Bose–Bose mixture on the zigzag chain at filling 1/2 + 1/2

Each site of the infinite zigzag chain (short bonds join i to i + 1, and long bonds i to i + 2) holds any number of bosons a and b, with n = n_a + n_b. A site has 2 short bonds and 2 long bonds.
H = −Σ_short K_ij − ½ Σ_long K_ij + Σ u_i, with K_ij = a_i†a_j + ¼b_i†b_j + h.c. and u = (3/2)n_a(n_a − 1) + (3/2)n_b(n_b − 1) − ¾n_a n_b.
Bound e, the lowest energy per site at mean density ⟨n_a⟩ = 1/2 and ⟨n_b⟩ = 1/2.

Bounds and percentage ranges are rounded outwards (lower ends down, upper ends up). Gaps and other percentages come from the printed numbers.

Anderson's bound writes H as a sum of overlapping cluster Hamiltonians h, each at least its lowest level. A chemical potential handles the density: replacing u by v = u + 2.1n_a + 0.7n_b shifts e by 1.4. Each h conserves N = Σ n, so small N can be diagonalized (levels at or near the minimum are rounded down, to certified floors). For the tail of large N, h is bounded by a sum of one-site floors, since K_ij ≤ κ_i + κ_j with κ = n_a + ¼n_b, and minimizing over the composition gives u ≥ (9/16)n² − (3/2)n. Of the coefficients of n_a and n_b, the lower is used for n.
A short bond has h = −K₁₂ + (1/3)(v₁ + v₂). On |a, b⟩, |ab, 0⟩ (symmetrized) it is [14/15, −5/4; −5/4, 41/60]. For N = 0…7 the lowest levels, with their (N_a, N_b), are 0, −0.3 (1, 0), −0.448 (1, 1), −0.436 (2, 1), −0.406 (2, 2), −0.041 (3, 2), 0.447 (3, 3), 1.169 (4, 3). For whole n the floor is 0.1875n² − 0.8n ≥ 0.6n − 2.6 on each end, so h ≥ 0.6N − 5.2, which is at least −0.4 from N = 8 on.
A long bond has 1/2 times the h of a short bond.
So e ≥ −1.4 − 0.448 − 0.224 ≥ −2.072.

Trial states bound e from above. The best Gutzwiller product of one-site states that was found has probabilities P(0), P(1), … ≈ 0.314, 0.419, 0.224, 0.040, 0.003, <0.001, … with |⟨a⟩| = 0.69 and |⟨b⟩| = 0.61. From its unrounded amplitudes, on-site energy 0.028 and hopping −1.699 give e ≤ −1.671. Products of clusters of 2 sites, holding 1/2 of the short bonds, give −1.683. Matrix-product states of bond dimension 2, 4 and 8 give −1.712, −1.734 and −1.740.

In the table, a cluster's bonds first have equal weights within a class, each with its share of its ends. Then each u, n_a, n_b and bond gets its own weight. The chemical potential is optimized for every entry. Sectors up to the listed N are certified one by one, on symmetric states, which hold the lowest level by Perron–Frobenius. Gaps from the reweighted bounds to −1.740 are relative to T = 1.72, the size of the hopping energy in the matrix-product state.
clusters | sites | N ≤ | states in the largest sector | e ≥ (equal) | e ≥ (reweighted) | gap | seconds
bonds | 2, 2 | 18 | 50 | −2.072 | −2.072 | 19% | 2
pairs of adjacent bonds of one class | 3, 3 | 13 | 512 | −1.889 | −1.887 | 8.5% | 7
triangles | 3 | 13 | 512 | −1.881 | −1.881 | 8.2% | 2

For the triangles, leaving the weights of n or of u unoptimized gives −1.881 or −1.881. With all weights free, also making equivalent sites agree on every P(n) up to n = 4 adds nothing visible. At the reweighted optimum (−1.881) the 3-site cluster has N = 2 and 4 with weights 0.50 and 0.50, and P(n) ≈ 0.316, 0.402, 0.249, 0.032, 0.001, <0.001, … on a site of degree 2, against 0.308, 0.423, 0.232, 0.035, 0.002, <0.001, … in the matrix-product state. Thus −1.881 ≤ e ≤ −1.740, and the Gutzwiller bound is too high by 4.0% to 13% of T.

With the hopping scaled by s, using reweighted triangles:
s | e ≥ | Gutzwiller e ≤
1/4 | −0.604 | −0.507
1/2 | −1.005 | −0.857
3/4 | −1.437 | −1.253
5/4 | −2.332 | −2.101
3/2 | −2.788 | −2.539
2 | −3.706 | −3.432
As e is concave in s, the true hopping energy at s = 1 is at least (−3.706 + 1.74)/1 = −1.966 and at most (−1.74 + 0.604)/0.75 < −1.514.